The order of the low levels of BeLiHe⁷⁺ (isosceles triangle with apex angle 120°, R = 0.8 bohr)

Two electrons move in the continuum around fixed nuclei: Be and Li are each a distance R from He, at an angle of 120°, where R = 0.8. In atomic units Ĥ = h₁ + h₂ + 1/r₁₂, with h = −∇²/2 − 4/r_Be − 2/r_He − 3/r_Li. Energies omit the nuclear repulsion, 6/0.8 + 8/0.8 + 12/1.386 ≈ 26.16. The point group is Cs, with Be at (0.62, 0, 0), He at (−0.12, −0.30, 0) and Li at (−0.75, 0.20, 0). Levels are numbered 1¹A′, 2¹A′, … in each sector. How much of their order can be proved?

Bounds are rounded outwards (lower ones down, upper ones up). Gaps come from the printed numbers.

The states of h below −1.94 are counted by the eigenvalues above 1 of its Birman–Schwinger kernel. Expanding that in 1950 Sturmians, with a bound on the rest, shows that eigenvalue number 30 is at most 0.983, so there are only 29: 19×a′ + 10×a″. Gaussian orbitals |i⟩ approximate those, and 8×a′ + 4×a″ more allow for correlation. Bounds on their residuals prove h ≥ Σ eᵢ|i⟩⟨i| − 1.94(1 − P), where P projects on all 41. These are the main ones used below, with their radius about the centre of charge, their mean inverse distance from each kind of centre (which shows where they sit) and their e:

orbital | √⟨r²⟩ | ⟨1/r_Be⟩ | ⟨1/r_He⟩ | ⟨1/r_Li⟩ | e
1a′ | 0.682 | 3.65 | 1.53 | 0.85 | −12.961
2a′ | 0.789 | 1.28 | 1.70 | 2.54 | −10.310
3a′ | 0.860 | 1.27 | 2.10 | 1.70 | −7.475
1a″ | 1.01 | 1.13 | 1.17 | 0.91 | −6.170
4a′ | 1.0 | 1.23 | 1.11 | 1.13 | −5.894
5a′ | 1.4 | 1.09 | 0.84 | 0.68 | −4.987

Without repulsion a configuration has its bare energy, the sum of its e. A state with an electron outside P is only known to lie above −12.961 − 1.94 = −14.901, a ceiling on every bound from these orbitals. Bazley's projection restores part of the repulsion: by Cauchy–Schwarz, 1/r₁₂ is at least the operator that is (Q r₁₂ Q)⁻¹ on a set Q of configurations and 0 elsewhere, so that replacement lowers every level. Here Q holds all 1681 products, and the true Ĥ in the same space gives upper bounds (23 s). Each gap is relative to the level's distance below the one-electron ion at −12.948.

level | leading configuration (uncertified) | its bare energy | lower | upper | gap
1¹A′ | (1a′)² 93% | −12.961 − 12.961 = −25.922 | −24.016 | −23.852 | 1.5%
1³A′ | 1a′ 2a′ over 99% | −12.961 − 10.310 = −23.271 | −22.381 | −22.339 | 0.45%
2¹A′ | 1a′ 2a′ 90% | −12.961 − 10.310 = −23.271 | −22.006 | −21.886 | 1.3%
2³A′ | 1a′ 3a′ 99% | −12.961 − 7.475 = −20.436 | −19.427 | −19.359 | 1.1%
3¹A′ | 1a′ 3a′ 64% | −12.961 − 7.475 = −20.436 | −19.230 | −19.098 | 2.1%
4¹A′ | (2a′)² 65% | −10.310 − 10.310 = −20.620 | −19.073 | −18.928 | 2.4%
1³A″ | 1a′ 1a″ 98% | −12.961 − 6.170 = −19.131 | −18.160 | −18.131 | 0.56%
1¹A″ | 1a′ 1a″ 96% | −12.961 − 6.170 = −19.131 | −18.048 | −17.997 | 1.0%
3³A′ | 1a′ 4a′ 98% | −12.961 − 5.894 = −18.855 | −17.874 | −17.835 | 0.80%
5¹A′ | 1a′ 4a′ 94% | −12.961 − 5.894 = −18.855 | −17.721 | −17.633 | 1.9%
4³A′ | 1a′ 5a′ 96% | −12.961 − 4.987 = −17.948 | −17.140 | −17.110 | 0.72%

The same calculation puts every other level at −17.061 or above, so exactly 6·1 + 5·3 = 21 states lie lower, counting each level's spin and spatial degeneracy. The proved order is 1¹A′ < 1³A′ < 2¹A′ < 2³A′ < 3¹A′ < 4¹A′ < 1³A″ < 1¹A″ < 3³A′ < 5¹A′ < 4³A′. Repulsion puts 3¹A′ below 4¹A′, although 1a′ 3a′ starts 0.184 above (2a′)².

Separate Temple–Lehmann bounds with correlated Gaussians narrow 1¹A′ to [−23.861936, −23.861567], 1³A′ to [−22.341792, −22.341525], 2¹A′ to [−21.8952, −21.8938] and 1³A″ to [−18.13620, −18.13421].

Where one configuration makes up at least half of both a triplet and a singlet of the same symmetry, the best of these enclosures test Hund's rule. The means are those of the pure configuration in each spin:

configuration | levels | ⟨r₁₂⟩ | ⟨1/r₁₂⟩ | singlet − triplet | lower level
1a′ 2a′ | 1³A′, 2¹A′ | 1.23, 1.04 | 0.916, 1.37 | [0.446325, 0.447992] | triplet
1a′ 3a′ | 2³A′, 3¹A′ | 1.13, 1.03 | 1.04, 1.38 | [0.129, 0.329] | triplet
1a′ 1a″ | 1³A″, 1¹A″ | 1.14, 1.05 | 1.02, 1.22 | [0.08621, 0.13920] | triplet
1a′ 4a′ | 3³A′, 5¹A′ | 1.15, 1.07 | 1.04, 1.28 | [0.114, 0.241] | triplet